The hyperfine ground state of a vacancy with 30 nuclei

A spin 1/2, S₁, has H = Σ A S₁·I (model values, MHz) with 3 × ¹⁴N (I = 1, A = 60), 6 × ¹¹B (I = 3/2, A = 50), 3 × ¹⁴N (I = 1, A = 40), 3 × ¹⁴N (I = 1, A = 20), 3 × ¹¹B (I = 3/2, A = 15), 6 × ¹⁴N (I = 1, A = 8) and 6 × ¹¹B (I = 3/2, A = 6). Bound the lowest energy E₀.

Bounds are rounded outwards (lower ones down, upper ones up), term by term in the sums for δ and for the coupled state. Errors come from the printed bounds.

E₀ is at least the sum of the minima of H's parts, and for spins a ≤ b a dot product lies between −a(b+1) and ab. Nucleus by nucleus, E₀ ≥ −3×60×(1/2)×(1 + 1) − 6×50×(1/2)×(3/2 + 1) − 3×40×(1/2)×(1 + 1) − 3×20×(1/2)×(1 + 1) − 3×15×(1/2)×(3/2 + 1) − 6×8×(1/2)×(1 + 1) − 6×6×(1/2)×(3/2 + 1) = −884.25.

Call the groups' total spins S₂ to S₈. A star of bonds has no sign problem, so by Perron–Frobenius the ground state has each at its largest size, K = 3×1 = 3 for S₂, 6×3/2 = 9 for S₃, 3×1 = 3 for S₄, 3×1 = 3 for S₅, 3×3/2 = 9/2 for S₆, 6×1 = 6 for S₇ and 6×3/2 = 9 for S₈. Lieb–Mattis gives its total spin, S = |3 + 9 + 3 + 3 + 9/2 + 6 + 9 − 1/2| = 37. The collinear state gives E₀ ≤ −(1/2)×(60×3 + 50×9 + 40×3 + 20×3 + 15×9/2 + 8×6 + 6×9) = −489.75, and group by group E₀ ≥ −60×(1/2)×(3 + 1) − 50×(1/2)×(9 + 1) − 40×(1/2)×(3 + 1) − 20×(1/2)×(3 + 1) − 15×(1/2)×(9/2 + 1) − 8×(1/2)×(6 + 1) − 6×(1/2)×(9 + 1) = −589.25.

Slice the couplings into nested layers, each with one coupling to a sum of spins S(…):
  10 S₁·S₂ ≥ −10×(1/2)×(3 + 1) = −20
  10 S₁·S(2,3) ≥ −10×(1/2)×(12 + 1) = −65
  20 S₁·S(2,3,4) ≥ −20×(1/2)×(15 + 1) = −160
  5 S₁·S(2,3,4,5) ≥ −5×(1/2)×(18 + 1) = −47.5
  7 S₁·S(2…6) ≥ −7×(1/2)×(45/2 + 1) = −82.25
  2 S₁·S(2…7) ≥ −2×(1/2)×(57/2 + 1) = −29.5
  6 S₁·S(2…8) ≥ −6×(1/2)×(75/2 + 1) = −115.5
So E₀ ≥ −519.75.

For spin 1/2 and A > 0 the ground state has every group up and the central spin down, mixed with single flip-flops. Its energy is −ΣAK/2 − δ, where the secular equation reads δ = Σ A²K/(2ΣAK + 2δ − A). Here 2ΣAK = 1959 and A²K = 60²×3 = 10800, 50²×9 = 22500, 40²×3 = 4800, 20²×3 = 1200, 15²×9/2 = 1012.5, 8²×6 = 384, 6²×9 = 324. The right side falls with δ, so upper and lower bounds alternate, starting from half the largest A:
  δ ≤ 30 gives δ ≥ 10800/1959 + 22500/1969 + 4800/1979 + 1200/1999 + 1012.5/2004 + 384/2011 + 324/2013 ≥ 5.51 + 11.42 + 2.42 + 0.6 + 0.5 + 0.19 + 0.16 = 20.8
  δ ≥ 20.8 gives δ ≤ 10800/1940.6 + 22500/1950.6 + 4800/1960.6 + 1200/1980.6 + 1012.5/1985.6 + 384/1992.6 + 324/1994.6 ≤ 5.57 + 11.54 + 2.45 + 0.61 + 0.51 + 0.2 + 0.17 = 21.05
  δ ≤ 21.05 gives δ ≥ 10800/1941.1 + 22500/1951.1 + 4800/1961.1 + 1200/1981.1 + 1012.5/1986.1 + 384/1993.1 + 324/1995.1 ≥ 5.563 + 11.531 + 2.447 + 0.605 + 0.509 + 0.192 + 0.162 = 21.009
  δ ≥ 21.009 gives δ ≤ 10800/1941.018 + 22500/1951.018 + 4800/1961.018 + 1200/1981.018 + 1012.5/1986.018 + 384/1993.018 + 324/1995.018 ≤ 5.565 + 11.533 + 2.448 + 0.606 + 0.51 + 0.193 + 0.163 = 21.018
So E₀ ≥ −(1959/4 + 21.018) = −510.768, and E₀ ≤ −510.759.

From above, couple spins of sizes a and b to c (a ⊗ b → c), step by step. In a coupled state Sᵢ acts as gᵢS(X) (projection theorem), with g = 1 at first. Joining X to Y adds the energy G times the product S(X)·S(Y), where G = Σ A gᵢgⱼ over the bonds between them:
  Align S(2,3,4,5) to 18: g = 1/6 for spin 3 and 1/2 for spin 9.
  Align S(6,7,8) to 39/2: g = 3/13 for spin 9/2, 4/13 for spin 6 and 6/13 for spin 9.
  S₁ with S(2,3,4,5), 1/2 ⊗ 18 → 35/2: product (323.75 − 0.75 − 342)/2 = −9.5, G = 60×(1/6) + 50×(1/2) + 40×(1/6) + 20×(1/6) = 45, energy −427.5; g scales by (0.75 − 9.5)/323.75 = −1/37 and 38/37.
  S(1…5) with S(6,7,8), 35/2 ⊗ 39/2 → 37: product (1406 − 323.75 − 399.75)/2 = 341.25, G = 15×(−1/37)×(3/13) + 8×(−1/37)×(4/13) + 6×(−1/37)×(6/13) = −113/481, energy < −80.16.
So E₀ ≤ −427.5 − 80.16 = −507.66, with S = 37.

Diagonalizing 8 states certifies −510.7648 ≤ E₀ ≤ −510.7647 MHz. Measured from the upper end, and relative to the 21.0147 that it gains below the collinear state, the errors are 1777% for nuclei, 373% for groups, 43% for layers, 0.016% for δ's lower bound on E₀ and 15% for the coupled state. At total Sᶻ = 37, ⟨Sᶻ⟩ ≈ −0.479 for S₁, 2.994 for S₂, 8.988 for S₃, 2.998 for S₄, 2.999 for S₅, 4.500 for S₆, 6.000 for S₇ and 9.000 for S₈.